Testing whether energies add for a Morse-like well

(a) A particle on the line has H = −d²/dx² + V with V = 2e^(−3x) − 4e^(−2x) − 4e^(−x) (ħ²/2m = 1). E₀ is its lowest energy. Put y = e^(−x) > 0, so that y′ = −y and V = 2y³ − 4y² − 4y. Let e₁ and e₂ be the corresponding energies with V replaced by V₁ = y³ − 4y² and by V₂ = y³ − 4y. Prove or refute the claim E₀ ≥ e₁ + e₂.
(b) As in (a), with V = 2e^(−3x) − 9e^(−2x) − 4e^(−x) (which becomes 2y³ − 9y² − 4y), V₁ = y³ − 4y and V₂ = y³ − 9y².

Bounds are rounded outwards (lower ones down, upper ones up). Percentages and bounds on e₁ + e₂ come from the rounded numbers as printed.

(a) Adding the two Hamiltonians counts the kinetic energy twice, so the claim is not automatic. For real W(x), integrating ‖ψ′ + Wψ‖² by parts gives H = A†A + U, with A = d/dx + W and U = V + W′ − W². As A†A ≥ 0, H ≥ inf U, and a number lies under U if the difference can be written with no negative term.

For V₁. Take ψ = φ = y^(9/2) e^(−2y), so that ψ′/φ = 2y − 9/2. Averaging over the normalized φ², ⟨yⁿ⁺¹⟩/⟨yⁿ⟩ = (n + 9)/4, so ⟨y⟩ = 9/4, ⟨y²⟩ = 45/8 and ⟨y³⟩ = 495/32. Then
  kinetic = ⟨4y² − 18y + 81/4⟩ = 45/2 − 81/2 + 81/4 = 9/4
  potential = ⟨y³ − 4y²⟩ = 495/32 − 45/2 = −225/32
and e₁ ≤ 9/4 − 225/32 = −153/32 < −4.781.

For V₂. Take ψ = φ = y^(3/2) e^(−2y), so that ψ′/φ = 2y − 3/2. Averaging over the normalized φ², ⟨yⁿ⁺¹⟩/⟨yⁿ⟩ = (n + 3)/4, so ⟨y⟩ = 3/4, ⟨y²⟩ = 3/4 and ⟨y³⟩ = 15/16. Then
  kinetic = ⟨4y² − 6y + 9/4⟩ = 3 − 9/2 + 9/4 = 3/4
  potential = ⟨y³ − 4y⟩ = 15/16 − 3 = −33/16
and e₂ ≤ 3/4 − 33/16 = −21/16 < −1.312.

For V. With W = by + a, U = 2y³ − (b² + 4)y² − (2ab + b + 4)y − a², and inf U is largest near a = 2.42 and b = −1.70. For W = 7/3 − 5y/3,
  W′ = 5y/3 and W² = 25y²/9 − 70y/9 + 49/9
  U = 2y³ − 61y²/9 + 49y/9 − 49/9
  U + 6 = 2y³ − 61y²/9 + 49y/9 + 5/9 = 2y(y − 7/4)² + (2/9)(y − 49/32)² + 53/1536 ≥ 0
so E₀ ≥ −6.

So e₁ + e₂ ≤ −6.093 < −6.000 ≤ E₀, and the claim is true here. Numerically (uncertified) e₁ ≈ −4.8781, e₂ ≈ −1.3265 and E₀ ≈ −4.7916, so the sum is off by 38% of the zero-point energy (3.75).

(b) For V₁. Take ψ = φ = y^(3/2) e^(−2y), so that ψ′/φ = 2y − 3/2. Averaging over the normalized φ², ⟨yⁿ⁺¹⟩/⟨yⁿ⟩ = (n + 3)/4, so ⟨y⟩ = 3/4, ⟨y²⟩ = 3/4 and ⟨y³⟩ = 15/16. Then
  kinetic = ⟨4y² − 6y + 9/4⟩ = 3 − 9/2 + 9/4 = 3/4
  potential = ⟨y³ − 4y⟩ = 15/16 − 3 = −33/16
and e₁ ≤ 3/4 − 33/16 = −21/16 < −1.31.

For V₂. Take ψ = φ = y¹⁷ e^(−3y), so that ψ′/φ = 3y − 17. Averaging over the normalized φ², ⟨yⁿ⁺¹⟩/⟨yⁿ⟩ = (n + 34)/6, so ⟨y⟩ = 17/3, ⟨y²⟩ = 595/18 and ⟨y³⟩ = 595/3. Then
  kinetic = ⟨9y² − 102y + 289⟩ = 595/2 − 578 + 289 = 17/2
  potential = ⟨y³ − 9y²⟩ = 595/3 − 595/2 = −595/6
and e₂ ≤ 17/2 − 595/6 = −272/3 < −90.66.

For V. With W = ay, U = 2y³ − (a² + 9)y² − (a + 4)y, and inf U is largest near a = −0.156. For W = −y/2,
  W′ = y/2 and W² = y²/4
  U = 2y³ − 37y²/4 − 7y/2
  U + 81/2 = 2y³ − 37y²/4 − 7y/2 + 81/2 = (y − 13/4)²(2y + 71/20) + (1/5)(y − 31/8)² ≥ 0
so E₀ ≥ −81/2 = −40.5.

So e₁ + e₂ ≤ −91.97 < −40.50 ≤ E₀, and the claim is true here. Numerically (uncertified) e₁ ≈ −1.327, e₂ ≈ −90.724 and E₀ ≈ −29.833, so the sum is off by 649% of the zero-point energy (9.59).